Cutting a C₂₄H₁₈ hydrocarbon with four hexagons into fragments: lower bounds in the Hubbard model

The molecule is C₂₄H₁₈, with the SMILES C=Cc1cccc2ccc3c(C=Cc4ccccc4)cccc3c12. Its 24 carbons, numbered in that order, have one π orbital each, and the 27 bonds are 1–2–…–19, 20–21–22–23–24, 3–24, 7–24, 10–23, 11–20 and 14–19. The Hamiltonian is H = −t Σ hᵢⱼ + U Σ nᵢ↑nᵢ↓, where hᵢⱼ = Σσ (c†ᵢσ cⱼσ + h.c.) hops along a bond. Here t = 1 and U = 4, so energies are in units of t.

We bound E₀, the lowest energy of this finite lattice model with 24 π electrons, using interacting pieces of at most six atoms.

Bounds are rounded outwards (lower ones down, upper ones up, after a tiny safety margin that can shift even round values), unless marked “about”. Gaps and percentages come from the printed numbers.

From above, the best determinant found, which breaks spin symmetry with |n↑ − n↓| up to 0.87, gives −12.479 and a matrix-product state of bond dimension 300 gives E₀ ≤ −15.349, with a hopping energy of −26.3. For a lower bound, put xᵢ = nᵢ − 1 and qᵢ = xᵢ²/2. Since Σxᵢ = 0, the on-site terms equal 4Σqᵢ. If H is cut into pieces, E₀ is at least the sum of their lowest eigenvalues, each taken over all electron numbers N and spins S (Anderson's bound).

Start with the bonds. Each term is shared equally among those of the 27 pieces that contain it. Like pieces share a row.

piece | how many | N, S | energy ≥
−h₁₂ + 4q₁ + 2q₂ | 1 | 2, 0 | −1.0001
−h₂₃ + 2q₂ + (4/3)q₃ | 11 | 2, 0 | −1.3334
−h₃,₂₄ + (4/3)(q₃ + q₂₄) | 5 | 2, 0 | −1.4416
−h₄₅ + 2(q₄ + q₅) | 10 | 2, 0 | −1.2361

So E₀ ≥ −1.0001 − 11×1.3334 − 5×1.4416 − 10×1.2361 = −35.2365. The pieces' ground states disagree: ⟨q₂⟩ is 0.100 in {1, 2} but 0.154 in {2, 3} (the symmetry-averaged trial state has 0.098). Moving a little of a term to the piece where it contributes the higher energy raises the sum.

The next table tunes the shares, then adds a free-electron piece that spans the whole graph (its minimum is −Σ|one-electron levels|), and then lets overlapping pieces trade terms Sᵢ·Sⱼ, xᵢxⱼ and longer hops that cancel in the sum. A piece that lies inside a larger one is dropped. A linking piece is a bond that those rings miss, with its neighbours if that makes at most six.

pieces | how many | atoms in each | equal | tuned | free piece | trades | gap/hopping energy | seconds
bonds | 27 | 2 | −35.24 | −35.10 | −26.81 | −26.81 | 44% | 3.1
stars (an atom and its neighbours) | 23 | 3–4 | −21.22 | −18.60 | −18.60 | −18.39 | 12% | 5.3
connected triples | 37 | 3 | −23.25 | −21.03 | −20.58 | −20.55 | 20% | 11
hexagons with linking pieces | 8 | 4–6 | −19.26 | −18.03 | −17.90 | −17.66 | 8.8% | 14
connected sets of four | 59 | 4 | −23.10 | −18.05 | −18.05 | −17.42 | 7.9% | 66
bonds with all their neighbours | 26 | 4–6 | −20.88 | −17.63 | −17.63 | −16.98 | 6.2% | 63

For the bonds with all their neighbours, the three steps remove 59%, 0% and 12% of the equal shares' gap. The connected sets of four end above the hexagons with linking pieces, although the latter have up to six atoms. Without the free piece, the tuned bonds do worse than simply dropping U, which gives about −32.79.

Here is a whole certificate on the hexagons with linking pieces, with the shares from the column “free piece” rounded. One piece is left with no terms. A piece's slack is its mean in the trial state less its bound.

piece | copies | N, S | energy ≥ | slack
−(h₁₂ + h₂₃) − 0.5h₃₄ − 0.7h₃,₂₄ + 4(q₁ + q₂) + 4.1q₃ − 0.1q₄ + 1.2q₂₄ | 1 | 5, 1/2 | −1.985 | 0.217
−0.4h₃₄ − (h₄₅ + h₅₆) − 0.9h₆₇ − 0.2h₇,₂₄ − 0.1q₃ + 4.1q₄ + 4(q₅ + q₆) + 1.8q₇ + 0.3q₂₄ | 1 | 6, 0 | −2.182 | 0.239
−0.9(h₇₈ + h₉,₁₀) − 0.5h₇,₂₄ − h₈₉ − 0.6(h₁₀,₂₃ + h₂₃,₂₄) + 2.2q₇ + 4(q₈ + q₉) + 2.6q₁₀ + 2.1q₂₃ + 2.5q₂₄ | 1 | 6, 0 | −2.856 | 0.782
−0.9h₁₀,₁₁ − h₁₁,₁₂ − 0.6h₁₁,₂₀ − 0.4h₁₂,₁₃ + 1.3q₁₀ + 4.1q₁₁ + 3.4q₁₂ + 0.1(q₁₃ + q₂₀) | 1 | 5, 1/2 | −1.908 | 0.373
−0.2h₁₀,₂₃ − 0.4h₁₁,₂₀ − (h₂₀,₂₁ + h₂₁,₂₂) − 0.8h₂₂,₂₃ + 0.1q₁₀ − 0.1q₁₁ + 3.9q₂₀ + 4(q₂₁ + q₂₂) + 1.9q₂₃ | 1 | 6, 0 | −2.085 | 0.197
−0.6(h₁₂,₁₃ + h₁₄,₁₅ + h₁₄,₁₉) − h₁₃,₁₄ + 0.6q₁₂ + 3.9q₁₃ + 4.2q₁₄ + 0.4(q₁₅ + q₁₉) | 1 | 5, 1/2 | −1.776 | 0.247
−0.4(h₁₄,₁₅ + h₁₄,₁₉) − (h₁₅,₁₆ + h₁₆,₁₇ + h₁₇,₁₈ + h₁₈,₁₉) − 0.2q₁₄ + 3.6(q₁₅ + q₁₉) + 4(q₁₆ + q₁₇ + q₁₈) | 1 | 6, 0 | −3.004 | 0.087
−0.1(h₃₄ + h₆₇ + h₇₈ + h₉,₁₀ + h₁₀,₁₁) − 0.3(h₃,₂₄ + h₇,₂₄) − 0.2(h₁₀,₂₃ + h₂₂,₂₃) − 0.4h₂₃,₂₄ | 1 | free | −2.158 | 0.463

So E₀ ≥ −1.985 − 2.182 − 2.856 − 1.908 − 2.085 − 1.776 − 3.004 − 2.158 = −17.954. The slacks add up to 2.605, which is this certificate's gap, and 30% of that lies in the piece on {7, 8, 9, 10, 23, 24}. The best entry in the table of all the cuts gives −16.98 ≤ E₀ ≤ −15.349.